Spectral gap of a quantum graph with nine vertices and 15 wires

The wires are AB, AF, BI, CF, DE, DG, DI, FI, HI of length 1; AC, BC, BD, EG, EH, GH of length 2. The Hamiltonian is −d²/dx², with ψ continuous and outgoing slopes that add up to zero at each vertex, so λ₁ = 0. Bound the gap λ₂. Then enclose the next levels.

Bounds are rounded outwards (lower ones down, upper ones up). Percentages and ratios come from the printed bounds.

No single cut disconnects the graph, so rearrangement compares it with a ring of the same length 21: λ₂ ≥ 4π²/441 ≥ 0.0895.

From above, take ψ linear on each wire, with A = 7, B = 4, C = 8, D = −4, E = −7, F = 6, G = −7, H = −5, I = 0.

wire | ℓ | ∫ψ′² | ∫ψ | ∫ψ²
AB | 1 | 9 | 11/2 | 31
AC | 2 | 1/2 | 15 | 338/3
AF | 1 | 1 | 13/2 | 127/3
BC | 2 | 8 | 12 | 224/3
BD | 2 | 32 | 0 | 32/3
BI | 1 | 16 | 2 | 16/3
CF | 1 | 4 | 7 | 148/3
DE | 1 | 9 | −11/2 | 31
DG | 1 | 9 | −11/2 | 31
DI | 1 | 16 | −2 | 16/3
EG | 2 | 0 | −14 | 98
EH | 2 | 2 | −12 | 218/3
FI | 1 | 36 | 3 | 12
GH | 2 | 2 | −12 | 218/3
HI | 1 | 25 | −5/2 | 25/3
all | 21 | 339/2 | −5/2 | 657

With its mean removed, λ₂ ≤ (339/2)/(657 − (−5/2)²/21) = 14238/55163 ≤ 0.2582.

On all such functions, ∫ψ′² − 0.24∫ψ² has the diagonal (2.18, 2.52, 1.6, 3.1, 1.6, 2.76, 1.6, 1.6, 3.68) and the off-diagonals −1.04 for ℓ = 1 and −0.58 for ℓ = 2. Of its pivots 2.18, 2.02, 1.08, 2.88, 1.22, −0.118, 1.31, 0.884, 12.1, one is negative, so these functions' gap exceeds 0.24. The rest of a general ψ vanishes at the vertices, adds its energy without a cross term, and costs at least π²/4. By Cauchy–Schwarz, 1/λ₂ ≤ 1/0.24 + 4/π², so λ₂ ≥ 0.2187. Dividing the wires into equal elements, the same two arguments give:

length | nodes | lower | upper | width/upper | time
1 | 15 | 0.2405 | 0.2466 | 2.5% | 2 ms
1/2 | 36 | 0.2414 | 0.2430 | 0.66% | 3 ms
1/4 | 78 | 0.24162 | 0.24200 | 0.16% | 6 ms
1/8 | 162 | 0.241671 | 0.241765 | 0.039% | 20 ms

On a wire of length ℓ, a solution of energy k² is fixed by its end values, which allows an exact count. The number of levels below k² is Σ⌊kℓ/π⌋ plus the number of negative Gaussian pivots of the vertex matrix with diagonal Σ cot kℓ and off-diagonals −1/sin kℓ.

Here every kℓ is below π, so only the pivots count.

k | pivots, A to I | count
0.49161 | 4.40, 4.05, 2.09, 5.78, 2.42, −0.685, 1.59, 0.222, 0.068 | 1
0.49162 | 4.40, 4.05, 2.09, 5.78, 2.42, −0.685, 1.59, 0.221, −0.020 | 2

The count alone gives 0.2416803 ≤ λ₂ ≤ 0.2416903, and its lower bound is 2.7 times the first one.

The same count encloses the next levels, here beside Friedlander's lower bound (nπ/42)² and the levels ((n − 1)π/21)² of an interval, which are no bound in general.

n | Friedlander | interval | lower | upper
3 | 0.0503 | 0.0895 | 1.016 | 1.017
4 | 0.0895 | 0.201 | 1.113 | 1.114
5 | 0.139 | 0.358 | 1.322 | 1.324
6 | 0.201 | 0.560 | 1.611 | 1.613
7 | 0.274 | 0.806 | 1.938 | 1.939
8 | 0.358 | 1.10 | 2.170 | 2.172
9 | 0.453 | 1.43 | 3.011 | 3.013
10 | 0.559 | 1.81 | 3.392 | 3.393
11 | 0.676 | 2.24 | 3.965 | 3.966
12 | 0.805 | 2.71 | 4.499 | 4.500